Li²⁺ in a spherical cavity with a harmonic potential and a Robin wall: local-energy bounds

In atomic units, H = −½∇² − 3/r + 8r² acts in the 3D continuum region r < 0.5, with ∂ψ/∂r = −2ψ at r = 0.5. Bound E, the lowest level with ℓ = 0, from both sides. Levels are counted within that sector.

Bounds are rounded outwards (lower ones down, upper ones up). Gaps come from the printed numbers.

Put r = ½x and write the radial function as f(x). On 0 < x < 1,
  Hf = [−2x f″ − 4f′ − (6 − 2x³)f]/x.
The boundary condition is f′(1) = −f(1). If f > 0 inside, E lies between the extremes of the local energy e = Hf/f (Barta). For e to stay finite, f needs f′(0) = −(3/2)f(0) (the cusp).

For f = a₀ + a₁x + a₂x² that means 3a₀ + 2a₁ = 0 and a₀ + 2a₁ + 3a₂ = 0, so f = 6 − 9x + 4x². Then e = (6 − 24x + 12x² − 18x³ + 8x⁴)/(6 − 9x + 4x²), which is least at x = 1 and greatest at x = 0, so −16 ≤ E ≤ 1.

Degree 3 allows:
  f = 4 − 6x + 4x² − x³,
  f′ = −6 + 8x − 3x²,
  f″ = 8 − 6x,
  x·Hf = −12x + 14x³ − 12x⁴ + 8x⁵ − 2x⁶,
  e = (−12 + 14x² − 12x³ + 8x⁴ − 2x⁵)/(4 − 6x + 4x² − x³).
Expand both polynomials in x^j(1 − x)^(5 − j):
j | numerator | denominator | ratio
0 | −12 | 4 | −3.00
1 | −60 | 14 | −4.29
2 | −106 | 20 | −5.30
3 | −90 | 15 | −6.00
4 | −34 | 6 | −5.67
5 | −4 | 1 | −4.00
The denominators are positive, so f has no other zero and e is a weighted mean of the ratios. Rows 3 and 0 prove −6.00 ≤ E ≤ −3.00.

Degree 7 does better:
  f = 722 − 1083x + 837x² − 431x³ + 202x⁴ − 85x⁵ + 27x⁶ − 4x⁷,
  f′ = −1083 + 1674x − 1293x² + 808x³ − 425x⁴ + 162x⁵ − 28x⁶,
  f″ = 1674 − 2586x + 2424x² − 1700x³ + 810x⁴ − 168x⁵,
  x·Hf = −3546x + 5322x² − 4050x³ + 1722x⁴ − 84x⁵ − 576x⁶ + 428x⁷ − 170x⁸ + 54x⁹ − 8x¹⁰,
  e = (−3546 + 5322x − 4050x² + 1722x³ − 84x⁴ − 576x⁵ + 428x⁶ − 170x⁷ + 54x⁸ − 8x⁹)/(722 − 1083x + 837x² − 431x³ + 202x⁴ − 85x⁵ + 27x⁶ − 4x⁷).
Expand both polynomials in x^j(1 − x)^(9 − j):
j | numerator | denominator | ratio
0 | −3546 | 722 | −4.91136
1 | −26592 | 5415 | −4.91080
2 | −89130 | 18165 | −4.90669
3 | −175476 | 35752 | −4.90814
4 | −223566 | 45517 | −4.91170
5 | −191172 | 38917 | −4.91230
6 | −109858 | 22382 | −4.90832
7 | −41042 | 8367 | −4.90522
8 | −9082 | 1850 | −4.90919
9 | −908 | 185 | −4.90811
Rows 5 and 7, rounded outwards, prove −4.91231 ≤ E ≤ −4.90522. Subdivision sharpens that to −4.91136 ≤ E ≤ −4.90790, with e least at x = 0.

The next level in the sector is Δ ≈ 32.6 higher. Polynomials fitted to flatten e about a numerical solution's energy, checked exactly, give:
degree | lower | upper | gap/Δ | seconds
4 | −5.06 | −4.73 | 0.010 | 0.007
6 | −4.9115 | −4.9063 | 1.6e-4 | 0.009
8 | −4.908954 | −4.908911 | 1.3e-6 | 0.01
10 | −4.90893280 | −4.90893246 | 1.0e-8 | 0.02

At E ≈ −4.909 the eigenfunction's series begins 1 − 1.5x + 1.16x² − 0.597x³ + 0.282x⁴ − 0.127x⁵, and f/722 begins 1 − 1.5x + 1.16x² − 0.597x³ + 0.280x⁴ − 0.118x⁵. The printed f of degree 7 has ⟨r⟩ ≈ 0.3139, against 0.3138 for the eigenfunction (both uncertified). Its bounds are 1.1e-4 Δ apart, while its mean energy agrees with E to 1e-8 Δ.

Local-energy bounds on the same level as the outer wall moves:
outer wall's r | lower | upper
0.35 | −6.513 | −6.512
0.45 | −5.353 | −5.352
0.5 | −4.909 | −4.908
0.65 | −3.904 | −3.903
Enlarging the cavity from 0.35 to 0.45 raises the level, which couldn't happen with ψ = 0 on that wall.